Moment bounds for a dimer of corner-sharing t₂g ions with five electrons

The cluster has six orbitals and five electrons, with model parameters in eV:
- ions A and B: orbitals xz, yz and xy at ε = 0, with xz raised by 1; U = 2.5, J = 0.5
Each atom has Σ εᵢnᵢ + U Σ nᵢ↑nᵢ↓, plus Kanamori's (U − 5J/2)nᵢnⱼ − 2J Sᵢ·Sⱼ + J(c†ᵢ↑c†ᵢ↓cⱼ↓cⱼ↑ + h.c.) for each pair of its orbitals. The hopping −t Σσ (c†ᵢσ cⱼσ + h.c.) has t = 0.1 for A(xz)–B(xz) and A(yz)–B(yz).

E(S) is this finite model's lowest energy with total spin S, measured from 5 eV, the rounded minimum without hopping. Do high-degree operators on single atoms or bilinears between atoms give the better lower bound?

Bounds are rounded outwards (lower ones down, upper ones up, after a tiny safety margin that can shift even round values). Gaps and percentages come from the printed numbers, and those marked ≤ are rounded up.

Writing n(s) for n electrons with spin s, the interacting atoms have these lowest energies at and near their fillings:
- A and B: 1(1/2) at 0; 2(0) at 2; 2(1) at 1; 3(1/2) at 4.882; 3(3/2) at 4; 4(0) at 9.814; 4(1) at 9.5

Without hopping, a lowest state has 2(1) on A and 3(3/2) on B, at 1 + 4. With it, numerical eigenvectors give E(1/2) ≤ −0.04901, E(3/2) ≤ −0.07648 and E(5/2) ≤ −0.09999. For certified lower bounds we minimize ⟨H⟩ over symmetric moments that make ⟨X†Y⟩ positive semidefinite for X and Y in one list for the whole cluster, in a state annihilated by Σnᵢ − 5, by the total Sᶻ − S and S⁺, and by operators that lead to an impossible sector. The list always has 1, c, c† and the bilinears within each atom.

One route adds the bilinears between atoms, which gives the D, Q and G conditions. The other makes each interacting atom's density matrix positive, and adds the spin-½ parts of its cubic operators c†cc and quintic ones c†c†ccc, with adjoints, in which just one orbital, a hopping one, appears an odd number of times. For example, with A's orbitals numbered in order, the commutator of c₁↑ with that atom's energy is c₁↑ + 2.5n₁↓c₁↑ + n₂↑c₁↑ + 1.5n₂↓c₁↑ − 0.5S⁻₂c₁↓ + 0.5c†₁↓c₂↓c₂↑ + n₃↑c₁↑ + 1.5n₃↓c₁↑ − 0.5S⁻₃c₁↓ + 0.5c†₁↓c₃↓c₃↑. Spin dressing adds Sᶻc↑ + S⁻c↓, with an ion's spin and another atom's hopping electron.

constraints | moments for each S | seconds | E(1/2) ≥ | E(3/2) ≥ | E(5/2) ≥ | gap/|E(3/2)|
atomic density matrices | 138, 138, 138 | 0.4 | −0.301 | −0.210 | −0.10001 | 175%
those + cubic | 278, 278, 278 | 0.9 | −0.1123 | −0.1084 | −0.10001 | 42%
those + cubic + quintic | 1646, 1646, 1646 | 42 | −0.1102 | −0.1072 | −0.10001 | 40%
DQG | 114, 114, 114 | 0.3 | −0.1484 | −0.1265 | −0.10001 | 65%
DQG + atomic density matrices | 174, 174, 174 | 0.6 | −0.0555 | −0.07716 | −0.10001 | 0.89%
both routes | 1654, 1654, 1654 | 51 | −0.0509 | −0.07649 | −0.10001 | ≤0.02%
both + spin dressing | 1807, 1807, 1807 | 64 | −0.04913 | −0.07649 | −0.10001 | ≤0.02%

For the quartet, which hopping takes down to −0.0765 eV, DQG leaves 1.6 times the gap that the atomic route does. The trial states put the quartet 23.51 meV above the sextet, and the table proves at least 23.5 meV. These are some uncertified optimal moments for S = 3/2, each rounded on its own, where a hop is Σσ (c†c + h.c.).

mean of | first row | with cubic | DQG | last row | trial state, symmetrized
electrons in A(xz) | 0.500 | 0.500 | 0.528 | 0.500 | 0.500
electrons in A(yz) | 1.000 | 1.000 | 0.986 | 1.000 | 1.000
electrons in A(xy) | 1.000 | 1.000 | 0.986 | 1.000 | 1.000
spin squared on A | 2.865 | 2.868 | 2.822 | 2.868 | 2.868
hop A(xz)–B(xz) | 1.000 | 1.000 | 0.291 | 0.734 | 0.734
hop A(yz)–B(yz) | 1.196 | 0.167 | 0.154 | 0.129 | 0.129
spin product of A and B | −0.990 | −0.993 | −0.947 | −0.993 | −0.993

Scaling every hopping changes the comparison as follows, leaving out S = 5/2 (within 1 meV throughout).

S | factor | E(S) ≤ | with cubic | gap | DQG | gap
1/2 | 0.25 | −0.0093 | −0.0258 | 177% | −0.130 | 1298%
1/2 | 0.5 | −0.0206 | −0.0531 | 158% | −0.134 | 550%
1/2 | 2 | −0.1286 | −0.249 | 94% | −0.2120 | 65%
1/2 | 4 | −0.3713 | −0.583 | 57% | −0.4550 | 23%
3/2 | 0.25 | −0.0172 | −0.0256 | 49% | −0.1057 | 515%
3/2 | 0.5 | −0.0357 | −0.0521 | 46% | −0.1099 | 208%
3/2 | 2 | −0.1725 | −0.2334 | 35% | −0.1931 | 12%
3/2 | 4 | −0.4242 | −0.536 | 26% | −0.4376 | 3.2%